The dipole moment μ_y of 2-methylfuran from energy bounds alone

2-Methylfuran, C₅H₆O, has the SMILES Cc1ccco1, whose order numbers its heavy atoms. Its heavy atoms are held planar, with these (x, y, z) in Å and their images under x → −x: C1 (0, −0.20, 1.91), C2 (0, −0.05, 0.43), C3 (0, 1.03, −0.42), C4 (0, 0.50, −1.75), C5 (0, −0.85, −1.63), O6 (0, −1.21, −0.31), H on C1 (0.88, −0.74, 2.26), H on C1 (0, 0.79, 2.38). The other hydrogens lie on the outer bisectors, with C–H = 1.09 Å. π means odd in x. Ĥ is the Coulomb Hamiltonian of 8 π electrons (36 more are frozen) in 7 orbitals: π₁² π₂² π₃² π₄² of Hartree–Fock (RHF) in cc-pVDZ, and the 3 virtual π combinations closest to the STO-3G space. Its rounded integrals define a finite-basis problem, not the continuum one. Energies are in mEh, with totals counted from E(RHF) = −267.685 Eh. The Fock levels are π₁ −634 (48% on O6), π₂ −560 (42% on C1), π₃ −389 (36% on C4), π₄ −303, π₅ 252 (33% on C2), π₆ 360 (37% on C4) and π₇ 656. Percentages are uncertified weights of orbitals on atoms and, below, of vectors in excitations i → a of the RHF determinant (only the largest are listed).

ψ is the lowest of 490 ¹A′ states (in Cs), and A is the dipole moment μ_y, Σqy over all charges q, about the centre of nuclear charge (in D). Operators are projected on these states. Enclose ⟨A⟩ in ψ from the concavity of the lowest energy of Ĥ + λA, using a sharp floor under the second level and these trial states, found anew at each λ in fixed orbitals: configuration interaction truncated by excitation rank. Bounds are rounded outwards. Widths are taken from the printed bounds; other table entries, intermediate steps and diagnostics use unrounded values.

As exceptions, the worked example's bounds on ⟨A⟩, its δ, each λ* and ratios quoted in the text come from the printed numbers. The Ritz bound U is rounded up, and Temple's L down.

Shell by shell, RHF gives −4.953 (frozen electrons) + 2×2.788 (π₁) + 2×2.045 (π₂) − 2×1.670 (π₃) − 2×0.348 (π₄) ≈ 0.68. A's spectrum lies between A₋ = −23.4 and A₊ = 18.3. With ψ as a trial state, the lowest ¹A′ level of Ĥ + λ(A − 0.7) obeys E₀(λ) ≤ E₀(0) + λ(⟨A⟩ − 0.7). So ⟨A⟩ is enclosed by a Ritz bound U ≥ E₀(0) and Temple's L = E − σ²/(β − E) ≤ E₀(±λ), where E and σ are a trial state's mean energy and spread. β is the second level (at λ = 0, 40% π₃ → π₅) rounded down, and is proved by an untimed Cholesky factorization after lifting the lowest state. λ is in mEh per D.

CISDT (255 functions) has U = −55.3. At λ = 20, L = −75.74 − 50.980²/(255 + 75.74) ≈ −83.6, so ⟨A⟩ ≥ 0.7 + (−83.6 + 55.3)/20 ≈ −0.8. At λ = −20, L = −76.85 − 54.334²/(235 + 76.85) ≈ −86.4, so ⟨A⟩ ≤ 0.7 + (−55.3 + 86.4)/20 ≈ 2.3.
λ | E | σ | β | L | ⟨A⟩
−100 | −554.7 | 48.0 | −329 | −565.0 | ≤ 5.8
−50 | −184.1 | 36.3 | 118 | −188.6 | ≤ 3.4
−20 | −76.8 | 54.3 | 235 | −86.4 | ≤ 2.3
−10 | −61.0 | 58.3 | 254 | −71.8 | ≤ 2.4
−5 | −56.9 | 59.0 | 261 | −67.9 | ≤ 3.3
0 | −55.4 | 58.9 | 265 | −66.3 | –
5 | −56.5 | 57.9 | 268 | −66.9 | ≥ −1.7
10 | −60.2 | 56.1 | 268 | −69.9 | ≥ −0.8
20 | −75.7 | 51.0 | 255 | −83.6 | ≥ −0.8
50 | −187.4 | 41.2 | 124 | −192.9 | ≥ −2.1
100 | −590.6 | 67.2 | −301 | −606.3 | ≥ −4.9

Summed over excited states, the uncertified curvature −E₀″(0) is χ = 2×3.97²/460 (40% π₃ → π₅) + 2×2.26²/533 (31% π₄ → π₆) + 2×1.71²/940 (75% π₂ → π₇) + … ≈ 0.102. If the uncertainty δ = U − L(0) = 11.0 and χ stayed constant, ±λ would give a width of 2δ/λ + χλ, which is least, 3.0, at λ* = √(22.0/0.102) ≈ 15. Of the actual 3.1, rounding aside, about 69% comes from curvature, 24% from the errors of L and the rest from the error of U.

For each trial space, trying round λ in a range set by λ*, the excitation gap and A's spread, and with the width in units of 0.0809, the distance from RHF's 0.6755 to the uncertified true 0.7564:
trial | dimension | ms each | δ | λ* | best λ tried | lower | upper | width
RHF | 1 | <0.1 | 200 | 63 | ±20 | −13 | 16 | 360
CISD | 91 | 0.5 | 12 | 15 | ±10 | −1.1 | 2.7 | 47
CISDT | 255 | 2 | 11 | 15 | ±20 | −0.8 | 2.3 | 38
CISDTQ | 420 | 7 | 0.14 | 1.7 | ±2 | 0.58 | 0.94 | 4.4
CISDTQ5 | 480 | 9 | 0.12 | 1.5 | ±2 | 0.59 | 0.92 | 4.1

From CISDT to CISDTQ5, δ shrinks 92-fold and the width 9.4-fold. Every interval contains the RHF value, 0.675, so the direction of the correlation shift is not decided. ⟨A⟩ is positive, as CISDTQ is the first to prove. Of the uncertified shift, 0.0809, changes of occupation (chiefly π₁ −0.011, π₃ −0.040, π₄ −0.072, π₅ +0.073 and π₆ +0.050) supply −0.0263. The other 0.1072 is off-diagonal, A_pq times the density matrix, with its largest terms from π₃–π₅ (2×2.85×0.0173 ≈ 0.099), π₁–π₃ (2×2.63×0.0121 ≈ 0.064) and π₄–π₆ (2×2.78×(−0.00905) ≈ −0.050).

Varying C1–C2 (moving its two sides rigidly), with new orbitals, CISDTQ5 gives:
C1–C2 | RHF value | β − U | δ | λ | lower | upper
1.30 Å | 0.681 | 321 | 0.11 | ±2 | 0.61 | 0.94
1.49 Å | 0.675 | 322 | 0.12 | ±2 | 0.59 | 0.92
1.60 Å | 0.668 | 323 | 0.12 | ±2 | 0.58 | 0.91
1.80 Å | 0.648 | 324 | 0.12 | ±2 | 0.56 | 0.89